Temple and Schur bounds for Ni₅ as a trigonal bipyramid without equatorial bonds

All 5 sites are Ni²⁺ (s = 1). H = Σ J Sᵢ·Sⱼ over 6 bonds (model values, cm⁻¹):
J = 9 on 2–4
J = 8 on 1–4, 1–5, 2–5, 3–4
J = 7 on 3–5
Bound E(S), the lowest energy of total spin S, and find the ground state's spin.

Bounds are rounded outwards (lower ones down, upper ones up), and the squared elements w and the terms of Schur's sum are rounded up. Errors and differences come from the printed numbers.

With S(…) summing spins, H is H₀ = 8 S(1,2,3)·S(4,5) plus V = S₂·S₄ − S₃·S₅. If S(1,3), S(1,2,3) and S(4,5) have spins a, b and c, H₀ has Kambe's levels ε = −4 b(b+1) − 4 c(c+1) + 4 S(S+1). Piece by piece,
  S₂·S₄ ≥ −1×(1 + 1) = −2
  −S₃·S₅ ≥ −1×1 = −1
So V ≥ −2 − 1 = −3.

By Weyl, a sector's nth level is at least its nth ε − 3; ρ is this bound for n = 2. Its first Kambe state has ⟨H⟩ = η ≥ E, where each bond of V adds J × projection factors × the dot product of the groups it joins. V's squared elements w to other states follow from 6j symbols, and only nonzero ones are listed. Temple gives E ≥ η − Σw/(ρ − η) if η < ρ. The Schur complement gives E ≥ L if L < ρ and Σ w/(ε − 3 − L) ≤ η − L.

S = 1, 15 multiplets: (a, b, c) = (2, 3, 2) at ε = −64, (1, 2, 2) at −40, (2, 2, 2) at −40, (0, 1, 2) at −24, …
  η = −64 + 1×(1/3)×(1/2)×(−8) − 1×(1/3)×(1/2)×(−8) = −64, and ρ = −43.
  To (1, 2, 2) at −40: w < 0.11667
  To (2, 2, 2) at −40: w = (2×1 + 1)²×7/180 = 0.35
  To (1, 2, 1) at −24: w = 7/20 = 0.35
  To (2, 2, 1) at −24: w = (2×1 − 1)²×7/60 < 0.11667
  Temple: E ≥ −64 − 0.93334/21 ≥ −64.0445.
  Schur: L = −64.0348 works, as 0.11667/21.0348 + 0.35/21.0348 + 0.35/37.0348 + 0.11667/37.0348 ≤ 0.005547 + 0.01664 + 0.009451 + 0.003151 = 0.034789 ≤ 0.0348.

S = 0, 6 multiplets: (a, b, c) = (1, 2, 2) at ε = −48, (2, 2, 2) at −48, (0, 1, 1) at −16, (1, 1, 1) at −16, …
  η = −48 + 1×(1/2)×(1/2)×(−6) − 1×(1/4)×(1/2)×(−6) = −48.75. The lowest ε is degenerate, so Weyl's E ≥ −51 stands.

S = 2, 15 multiplets: (a, b, c) = (2, 3, 2) at ε = −48, (2, 3, 1) at −32, (1, 2, 2) at −24, (2, 2, 2) at −24, …
  η = −48 + 1×(1/3)×(1/2)×(−6) − 1×(1/3)×(1/2)×(−6) = −48, and ρ = −35.
  To (2, 3, 1) at −32: w = (1 + 1)²×2/9 < 0.8889
  To (1, 2, 2) at −24: w = 3/10 = 0.3
  To (2, 2, 2) at −24: w = (2×1 + 1)²×1/10 = 0.9
  To (1, 2, 1) at −8: w < 0.2334
  To (2, 2, 1) at −8: w = (2×1 − 1)²×7/90 < 0.07778
  Temple: E ≥ −48 − 2.40008/13 ≥ −48.1847.
  Schur: L = −48.1329 works, as 0.8889/13.1329 + 0.3/21.1329 + 0.9/21.1329 + 0.2334/37.1329 + 0.07778/37.1329 ≤ 0.06769 + 0.0142 + 0.04259 + 0.00629 + 0.0021 = 0.13287 ≤ 0.1329.

Diagonalization certifies −64.031169 ≤ E(1) ≤ −64.031168. Errors from that upper end, relative to η − E ≈ −64 + 64.031168 = 0.031168, with Schur and Ritz keeping the lowest Kambe states exactly:
  Weyl: ≥ −67 (9525%)
  Temple: ≥ −64.0445 (43%)
  1 state: ≥ −64.0348 (12%), ≤ −64 (100%)
  3 states: ≥ −64.03210 (3.0%), ≤ −64.0194 (38%)
  8 states: ≥ −64.031170 (<0.01%), ≤ −64.031152 (0.051%)

For other spins Weyl gives E(3) ≥ −27 from (2, 3, 2), E(4) ≥ 5 from (2, 3, 2), E(5) ≥ 45 from (2, 3, 2). So S = 1 is lowest, by between −51 + 64.031168 = 13.031168 and −48.75 + 64.031169 = 15.281169 cm⁻¹.